Anticommutators of three-fermion operators for the Hubbard model on an infinite decorated chain of four sites per cell

The number of electrons is free. h is the hopping below for each spin, plus U(n↑ − ½)(n↓ − ½) on each site of one cell. H is the sum of h over all shifts of the site numbers by multiples of 4. Enclose the ground-state energy per cell, e₀, for
  (a) the hopping (−3c₁†c₂ − 4c₁†c₆ − 2c₂†c₃ − 3c₂†c₄ − 2c₂†c₅ − 2c₂†c₇ − 4c₃†c₄ + h.c.), with U = 16, 16, 8, 16 site by site
  (b) the hopping (−c₁†c₂ − 3c₁†c₆ − 4c₂†c₃ − c₂†c₄ − 4c₂†c₅ − c₂†c₇ − 4c₃†c₄ + h.c.), with U = 24
  (c) the hopping (−c₁†c₂ − 4c₁†c₆ − 4c₂†c₃ − c₂†c₄ − 4c₂†c₅ − c₂†c₇ − 2c₃†c₄ + h.c.), with U = 8
  (d) the hopping (−c₁†c₂ − 2c₁†c₆ − 2c₂†c₃ − 3c₂†c₄ − 3c₂†c₅ − 2c₂†c₇ − 3c₃†c₄ + h.c.), with U = 8

Bounds are rounded outwards (lower ones down, upper ones up). Percentages come from the rounded numbers as printed.

(a) For the annihilator χ of one site and spin, let ζ = 2n − 1 for the opposite spin there. Let η be (U/8)ζχ plus each neighbour's annihilator times a share of that bond's hopping. Then η†η + ηη† is the number r², the sum of the squared coefficients. With A = rχ + η and B = rχ − η, A†A + BB† = 2r(r + K), where K is the site's shares of the bonds plus half its interaction. So K ≥ −r. Take, for one translate of each site,
  at c₅, η = 2ζc₅ − c₂ − c₆ − (3/2)c₁₀, r² = 4 + 1 + 1 + 9/4 = 33/4
  at c₆, η = 2ζc₆ − (5/2)c₁ − 2c₅ − (3/2)c₇ − (3/2)c₈ − c₉ − (3/2)c₁₁, r² = 4 + 25/4 + 4 + 9/4 + 9/4 + 1 + 9/4 = 22
  at c₇, η = ζc₇ − (1/2)c₂ − (1/2)c₆ − (3/2)c₈, r² = 1 + 1/4 + 1/4 + 9/4 = 15/4
  at c₄, η = 2ζc₄ − (3/2)c₂ − (5/2)c₃, r² = 4 + 9/4 + 25/4 = 25/2
Each bond's two shares add up to its hopping, so H is the sum of the K over sites and spins, and e₀ ≥ −2(√33/2 + √22 + √15/2 + 5√2/2) = −5√2 − √15 − 2√22 − √33 ≥ −26.0695.

For an upper bound, use a product of dimers, between which hopping has mean 0. A dimer with hopping t and repulsions U and U′ has the ground-state energy −√(4t² + (U + U′)²/16), and a lone electron has −U/4. Take the dimers 1–6 and 3–4 in every cell. Then e₀ ≤ −√(64 + 64) − √(64 + 36) = −10 − 8√2 ≤ −21.3137.

Hence −26.0695 ≤ e₀ ≤ −21.3137, a gap of 65% of the trial energy's depth below the level of separate atoms (at −14).

(b) Take, for one translate of each site,
  at c₅, η = 3ζc₅ − 2c₂ − (1/2)c₆ − (3/2)c₁₀, r² = 9 + 4 + 1/4 + 9/4 = 31/2
  at c₆, η = 3ζc₆ − (3/2)c₁ − (1/2)c₅ − 2c₇ − (1/2)c₈ − 2c₉ − (1/2)c₁₁, r² = 9 + 9/4 + 1/4 + 4 + 1/4 + 4 + 1/4 = 20
  at c₇, η = 3ζc₇ − (1/2)c₂ − 2c₆ − 2c₈, r² = 9 + 1/4 + 4 + 4 = 69/4
  at c₄, η = 3ζc₄ − (1/2)c₂ − 2c₃, r² = 9 + 1/4 + 4 = 53/4
So e₀ ≥ −2(√62/2 + 2√5 + √69/2 + √53/2) = −4√5 − √53 − √62 − √69 ≥ −32.4051.

Take the dimers 2–5 and 3–4 in every cell. Then e₀ ≤ −√(64 + 144) − √(64 + 144) = −8√13 ≤ −28.8444.

Hence −32.4051 ≤ e₀ ≤ −28.8444, a gap of 74% of the trial energy's depth below the level of separate atoms (at −24).

(c) Take, for one translate of each site,
  at c₅, η = ζc₅ − c₂ − c₁₀, r² = 1 + 1 + 1 = 3
  at c₆, η = ζc₆ − 3c₁ − c₅ − 3c₇ − c₈ − 3c₉ − (1/2)c₁₁, r² = 1 + 9 + 1 + 9 + 1 + 9 + 1/4 = 121/4
  at c₇, η = ζc₇ − (1/2)c₂ − c₆ − c₈, r² = 1 + 1/4 + 1 + 1 = 13/4
  at c₄, η = ζc₄ − c₃, r² = 1 + 1 = 2
So e₀ ≥ −2(√3 + 11/2 + √13/2 + √2) = −11 − 2√2 − 2√3 − √13 ≥ −20.8981.

Take the dimers 2–5 and 3–4 in every cell. Then e₀ ≤ −√(64 + 16) − √(16 + 16) = −4√2 − 4√5 ≤ −14.6011.

Hence −20.8981 ≤ e₀ ≤ −14.6011, a gap of 95% of the trial energy's depth below the level of separate atoms (at −8).

(d) Take, for one translate of each site,
  at c₅, η = ζc₅ − c₂ − (1/2)c₆ − (1/2)c₁₀, r² = 1 + 1 + 1/4 + 1/4 = 5/2
  at c₆, η = ζc₆ − (3/2)c₁ − (1/2)c₅ − (3/2)c₇ − 2c₈ − 2c₉ − (3/2)c₁₁, r² = 1 + 9/4 + 1/4 + 9/4 + 4 + 4 + 9/4 = 16
  at c₇, η = ζc₇ − (1/2)c₂ − (1/2)c₆ − (3/2)c₈, r² = 1 + 1/4 + 1/4 + 9/4 = 15/4
  at c₄, η = ζc₄ − c₂ − (3/2)c₃, r² = 1 + 1 + 9/4 = 17/4
So e₀ ≥ −2(√10/2 + 4 + √15/2 + √17/2) = −8 − √10 − √15 − √17 ≥ −19.1584.

Take the dimers 2–5 and 3–4 in every cell. Then e₀ ≤ −√(36 + 16) − √(36 + 16) = −4√13 ≤ −14.4222.

Hence −19.1584 ≤ e₀ ≤ −14.4222, a gap of 74% of the trial energy's depth below the level of separate atoms (at −8).